Boundary terms in a cluster bound for the t–J model on the frustrated diamond chain at n = 2/3

Spin-½ electrons move on an infinite one-dimensional lattice with sites A, B and C in each cell, and the operators c are projected so that no site is doubly occupied. Each cell's bonds, with the far end's cell offset in brackets, are of two types:
  α (sides): A–B, A–C, B–A(1), C–A(1)
  β (short diagonals): B–C
Coordination numbers are 4 for A, and 3 for B and C.

  H = Σ_bonds [−t T_ij + J(S_i·S_j − (1/4) n_i n_j)],

with T_ij = Σ_σ (c†_iσ c_jσ + h.c.), n_i = n_i↑ + n_i↓ and S_i the spin at i. Here t = −1 and J = 0.4. There are n = 2/3 electrons per site, or 2 per cell, and e is the ground-state energy per site.

Take the cluster A0 B0 C0 A1 B1, with sites numbered 1 to 5 in that order. Sites are named by position, so B1 is site B of cell 1. Which equalities between the means of equivalent operators raise its lower bound on e most, starting from equal weights?

Bounds are rounded outwards (lower ones down, upper ones up). Gaps and percentages come from the printed numbers.

Averaging a ground state over the lattice's symmetries keeps its energy and gives equivalent terms equal means. The equivalent sites are B ~ C. So if a cluster operator h has the same total coefficient, for each type of term, as one cell of H − μ Σ n_i, then 3e − 2μ = ⟨h⟩, which is at least the lowest level λ of h over all sectors of particle number and Sᶻ. Each bound has its own best μ, and a cluster's means refer to a mixture of the lowest states of h with the right density. The cluster has the bonds α 12 13 24 34 45, β 23. Equal weights give
  h = 0.8(T_12 + T_13 + T_24 + T_34 + T_45) + T_23 + 0.32(S_1·S_2 + S_1·S_3 + S_2·S_4 + S_3·S_4 + S_4·S_5) − 0.08(n_1 n_2 + n_1 n_3 + n_2 n_4 + n_3 n_4 + n_4 n_5) + 0.4 S_2·S_3 − 0.1 n_2 n_3 − μ[0.5(n_1 + n_4) + (2/3)(n_2 + n_3 + n_5)],
and e ≥ −0.9225 at μ ≈ 0.64. The largest sector has 30 states. Some of the means that should agree are (uncertified)
  T_12 −0.565, T_13 −0.565, T_24 −0.307, T_34 −0.307, T_45 −0.646;
  S_1·S_2 0.050, S_1·S_3 0.050, S_2·S_4 −0.088, S_3·S_4 −0.088, S_4·S_5 −0.215;
  n_1 n_2 0.353, n_1 n_3 0.353, n_2 n_4 0.405, n_3 n_4 0.405, n_4 n_5 0.318;
  n_2 0.692, n_3 0.692, n_5 0.673.

Upper bounds come from trial states. Uncorrelated sites, filled at random, have energy −2/27. A Fermi sea with one fixed spin direction on each site (a net spin of 0.33 per site) gives e ≤ −0.8007. Matrix-product states of bond dimension 16, 40 and 100 give e ≤ −0.8112, −0.8127 and −0.8131. A gap is the distance from a lower bound to −0.8131, relative to the energy −2/27 + 0.8131 ≈ 0.7390 gained over the uncorrelated sites.

If operators F and G are equivalent in the lattice, a multiple of F − G may be added to h, and the best one forces ⟨F⟩ = ⟨G⟩. For the five types of operator whose means disagree most, among simple ones on up to three orbitals, imposing just the most violated relation gives
  T_34 − T_45, with mean 0.339: e ≥ −0.9016;
  S_1·S_2 − S_4·S_5, with mean 0.265: e ≥ −0.9156;
  n_2 T_34 − n_2 T_13, with mean 0.258: e ≥ −0.9154;
  n_5 T_24 − n_2 T_45, with mean 0.206: e ≥ −0.9109;
  n_5 T_34 − n_3 T_45, with mean 0.206: e ≥ −0.9109.
Each step below makes such trials and keeps the best, reoptimizing all coefficients. An arrow is a translation, and ~ another symmetry.
step | F | G | their sites | ⟨F⟩, ⟨G⟩ before | both after | lower bound | its rise as a share of the starting gap
1 | T_34 | T_45 | C0 A1 ~ A1 B1 | −0.307, −0.646 | −0.519 | −0.9016 | 19%
2 | n_5 S_2·S_4 | n_2 S_4·S_5 | B1 B0 A1 ~ B0 A1 B1 | 0.029, −0.161 | −0.015 | −0.8867 | 14%
3 | T_24 | T_45 | B0 A1 ~ A1 B1 | −0.351, −0.531 | −0.485 | −0.8811 | 5.1%
4 | S_3·S_4 | S_1·S_3 | C0 A1 ~ A0 C0 | −0.006, −0.120 | −0.050 | −0.8774 | 3.4%
5 | n_5 S_3·S_4 | n_3 S_4·S_5 | B1 C0 A1 ~ C0 A1 B1 | −0.006, −0.049 | −0.015 | −0.8764 | 0.9%
6 | n_3 | n_5 | C0 ~ B1 | 0.699, 0.639 | 0.689 | −0.8756 | 0.7%
7 | T_12 | T_34 | A0 B0 ~ C0 A1 | −0.422, −0.460 | −0.458 | −0.8750 | 0.5%
8 | T_13 | T_34 | A0 C0 ~ C0 A1 | −0.419, −0.458 | −0.452 | −0.8743 | 0.6%
9 | n_4 n_5 | n_1 n_3 | A1 B1 ~ A0 C0 | 0.377, 0.363 | 0.370 | −0.8742 | 0.1%
10 | n_1 | n_4 | A0 → A1 | 0.623, 0.619 | 0.620 | −0.8741 | 0.1%
11 | n_1 T_34 | n_1 T_24 | A0 C0 A1 ~ A0 B0 A1 | −0.271, −0.275 | −0.273 | −0.8741 | 0%

At step 2 the largest mismatch, 0.280 between S_1·S_2 and S_4·S_5, would have gained 0.0063, against 0.0149 for the one kept. Steps 2, 5 and 11 bring in operators that h did not contain. Rounded to three decimals, the final certificate, at μ = −0.015, adds to h
  0.412(T_34 − T_45) + 0.205(n_5 S_2·S_4 − n_2 S_4·S_5) + 0.25(T_24 − T_45) − 0.007(S_3·S_4 − S_1·S_3) + 0.215(n_5 S_3·S_4 − n_3 S_4·S_5) + 0.132(n_3 − n_5) + 0.11(T_12 − T_34) + 0.13(T_13 − T_34) + 0.174(n_4 n_5 − n_1 n_3) + 0.098(n_1 − n_4) + 0.045(n_1 T_34 − n_1 T_24).
With 0, 1, 2, … electrons the lowest levels are about 0.00, −1.49, −2.47, −2.592, −2.592, −1.21. The proved minimum gives e ≥ [−2.5923 − 0.015 × 2]/3 = −0.8741.

Optimizing the weights of H's terms imposes 15 relations and gives −0.8746. Whole families, with S_ij = ½ c†_i σ c_j + h.c. (σ being the Pauli matrices), add to that:
family | more relations | lower bound | share of that gap closed
+ n_k S_i·S_j | 10 | −0.8740 | 1.0%
+ n_k T_ij | 10 | −0.8741 | 0.8%
+ S_k·S_ij | 10 | −0.8744 | 0.3%
+ the families on up to three orbitals together | 32 | −0.8738 | 1.3%
The single families' largest mismatches at the optimized weights are n_5 S_2·S_4 −0.014 against n_2 S_4·S_5 −0.024; n_2 T_45 −0.329 against n_5 T_24 −0.338; S_3·S_45 0.128 against S_5·S_34 0.109.
The family n_k n_i n_j, with two relations, gains next to nothing alone and has no row. The last row took 0.2 s from a warm start, and the eleven chosen relations reach 99.4% of its gain over their starting point.

The gap 0.0607 of the best bound splits among the terms of H by the difference of their uncertified means:
term | coefficient per site | mean in the bound | in the best trial state | part of the gap
T_ij on α bonds | 4/3 | −0.451 | −0.401 | 0.067
S_i·S_j on α bonds | 8/15 | −0.050 | −0.032 | 0.010
n_i n_j on α bonds | −2/15 | 0.368 | 0.384 | −0.002
T_ij on β bonds | 1/3 | −0.587 | −0.631 | −0.015
S_i·S_j on β bonds | 2/15 | 0.090 | 0.092 | 0.0003
n_i n_j on β bonds | −1/30 | 0.389 | 0.369 | 0.001

Result: −0.8738 ≤ e ≤ −0.8131, a gap of 8.2%. The lower bound comes from adding the families on up to three orbitals together, by a separate certificate that is not shown. The best mean-field energy found, −0.8007, is too high by 0.0124 to 0.0731.